Bounds on the spin states of a tetrahedral d⁶ complex

The cluster has eight orbitals and 12 electrons, with model parameters in eV:
- ion A: orbitals xz, yz, xy, z² and x²−y² at ε = −18.2, with xz, yz and xy raised by 1; U = 5, J = 0.8
- ligand L: orbitals xz, yz and xy at ε = 0; no interaction
Each atom has Σ εᵢnᵢ + U Σ nᵢ↑nᵢ↓, plus Kanamori's (U − 5J/2)nᵢnⱼ − 2J Sᵢ·Sⱼ + J(c†ᵢ↑c†ᵢ↓cⱼ↓cⱼ↑ + h.c.) for each pair of its orbitals. The hopping −t Σσ (c†ᵢσ cⱼσ + h.c.) has t = 1.5 for A(xz)–L(xz), A(yz)–L(yz) and A(xy)–L(xy). Ligand orbitals are named after the d orbitals whose symmetry they share.

E(S) is this finite model's lowest energy with total spin S, measured from −61.6 eV, the rounded minimum without hopping. Which spin is lowest, and how much of the Hilbert space does a proof need?

Bounds are rounded outwards (lower ones down, upper ones up, after a tiny safety margin that can shift even round values). Unless stated otherwise, differences and percentages come from the printed numbers, and those marked ≤ are rounded up.

Write n(s) for an atom with n electrons and spin s. The atomic multiplets used below are
- A: 6(2) at −61.6; 6(1) at −59 and −55.4; 6(0) at −57.4, −56.128 and −53.8; 7(3/2) at −58.6 and −57.6; 7(1/2) at −56.2 and −55.487; 8(1) at −52 and −51; 8(0) at −50.4
- L: 0 for any filling

Sort the states of spin S into classes by the multiplet on each atom. If a state's parts have lengths xₖ, then ⟨H⟩ ≥ Σ fₖxₖ² − 2Σ τₖₗxₖxₗ, where fₖ is class k's atomic energy and τₖₗ, for l < k, is the norm of the hopping between two classes. So this comparison matrix's lowest eigenvalue bounds E(S) from below. H also conserves the parity of the electron count in each of {A(xz), L(xz)}, {A(yz), L(yz)}, {A(xy), L(xy)}, A(z²) and A(x²−y²), so each parity sector can have its own matrix, and E(S) is at least the least of their bounds. Numerically a lowest state lies in (even, even, even, even, even) for S = 0, (odd, odd, even, even, even) for S = 1 and (odd, odd, odd, even, odd) for S = 2. There the matrix has 18 classes for S = 0, 17 classes for S = 1 and four classes for S = 2, of which the table lists the main ones.

class | A L | f | τ to earlier rows, S = 0 | τ to earlier rows, S = 1 | τ to earlier rows, S = 2 | x² at the bound, S = 2 | true weight
1 | 6(2) 6(0) | 0 | no such state | no such state | – | 0.753 | 0.753
2 | 6(1) 6(0) | 2.6 | no such state | – | no such state | – | –
3 | 7(3/2) 5(1/2) | 3 | no such state | 1.63 to 2 | no such state | – | –
4 | 7(3/2) 5(1/2) | 4 | no such state | no such state | 2.60 to 1 | 0.232 | 0.232
5 | 6(0) 6(0) | 4.2 | – | no such state | no such state | – | –
6 | 7(1/2) 5(1/2) | 5.4 | 2.45 to 5 | 1.83 to 2 | no such state | – | –
7 | 6(0) 6(0) | 5.472 | – | no such state | no such state | – | –
8 | 7(1/2) 5(1/2) | 6.113 | 1.58 to 5, 2.65 to 7 | 1.58 to 2 | no such state | – | –
9 | 6(1) 6(0) | 6.2 | no such state | 0.577 to 3, 0.645 to 6, 0.532 to 8 | no such state | – | –
10 | 6(0) 6(0) | 7.8 | 0.866 to 6, 0.532 to 8 | no such state | no such state | – | –
11 | 8(1) 4(0) | 9.6 | no such state | 2.45 to 3, 1.50 to 6, 1.14 to 8 | no such state | – | –
12 | 8(1) 4(1) | 9.6 | 2.25 to 6, 2.27 to 8 | 1.22 to 3, 1.84 to 6, 0.928 to 8 | no such state | – | –
13 | 8(1) 4(1) | 10.6 | no such state | no such state | 3.00 to 4 | 0.015 | 0.015
14 | 8(0) 4(0) | 11.2 | 2.49 to 6, 1.69 to 8 | no such state | no such state | – | –
the rest | … | … | … | … | … | 0.0002 | 0.0002

With their entries unrounded, the whole matrices' lowest eigenvalues are at least 0.3342, −0.5016 and −1.4436. Next, keep all states below a cut in f. Alone they give an upper bound. Keeping their coupling to the rest, whose own block is replaced by floors from its comparison matrix, gives a lower bound. For S = 2 the cuts keep 2, 5, 35, 44 and 65 of 70 states. The last row is a verified diagonalization, and the others took 0.9 s in all.

method | E(0) | E(1) | E(2)
classes by charge alone | ≥ 0.934 | ≥ −0.926 | ≥ −1.727
classes by multiplet | ≥ 0.334 | ≥ −0.609 | ≥ −1.444
classes by multiplet and parity | ≥ 0.334 | ≥ −0.502 | ≥ −1.444
cut at 1 eV | ≥ 0.334 | ≥ −0.502 | [−1.444, 0.001]
cut at 3 eV | ≥ 0.334 | [−0.502, 2.601] | [−1.444, 0.001]
cut at 6 eV | [0.334, 2.279] | [−0.502, 0.719] | [−1.444, −1.278]
cut at 10 eV | [1.102, 1.535] | [−0.215, −0.045] | [−1.444, −1.278]
cut at 16 eV | [1.153, 1.229] | [−0.179, −0.127] | [−1.444, −1.438]
all states | [1.1651, 1.1652] | [−0.1711, −0.1710] | [−1.4436, −1.4435]

For S = 2 the multiplet bound in the sector shown is tight to 10⁻⁶ eV before rounding. Finer classes needn't help: for S = 0, splitting the charge classes by multiplet lowers the bound. The ground state is a quintet, and the triplet is 1272.4 to 1272.6 meV higher. Given its upper bound, the rows down to classes by charge alone already exclude the other spins shown.

With every hopping scaled, the bound by multiplet and parity and a numerical eigenvector give these brackets.

factor | E(0) | E(1) | E(2) | width/|E(2)|
0.25 | [3.837, 3.861] | [2.2346, 2.2414] | [−0.10413, −0.10412] | ≤0.01%
0.5 | [2.934, 3.118] | [1.524, 1.579] | [−0.40217, −0.40216] | ≤0.01%
1.5 | [−2.713, −1.105] | [−3.070, −2.281] | [−2.87130, −2.87129] | ≤0.01%
2 | [−5.957, −3.560] | [−5.947, −4.617] | [−4.52920, −4.52919] | ≤0.01%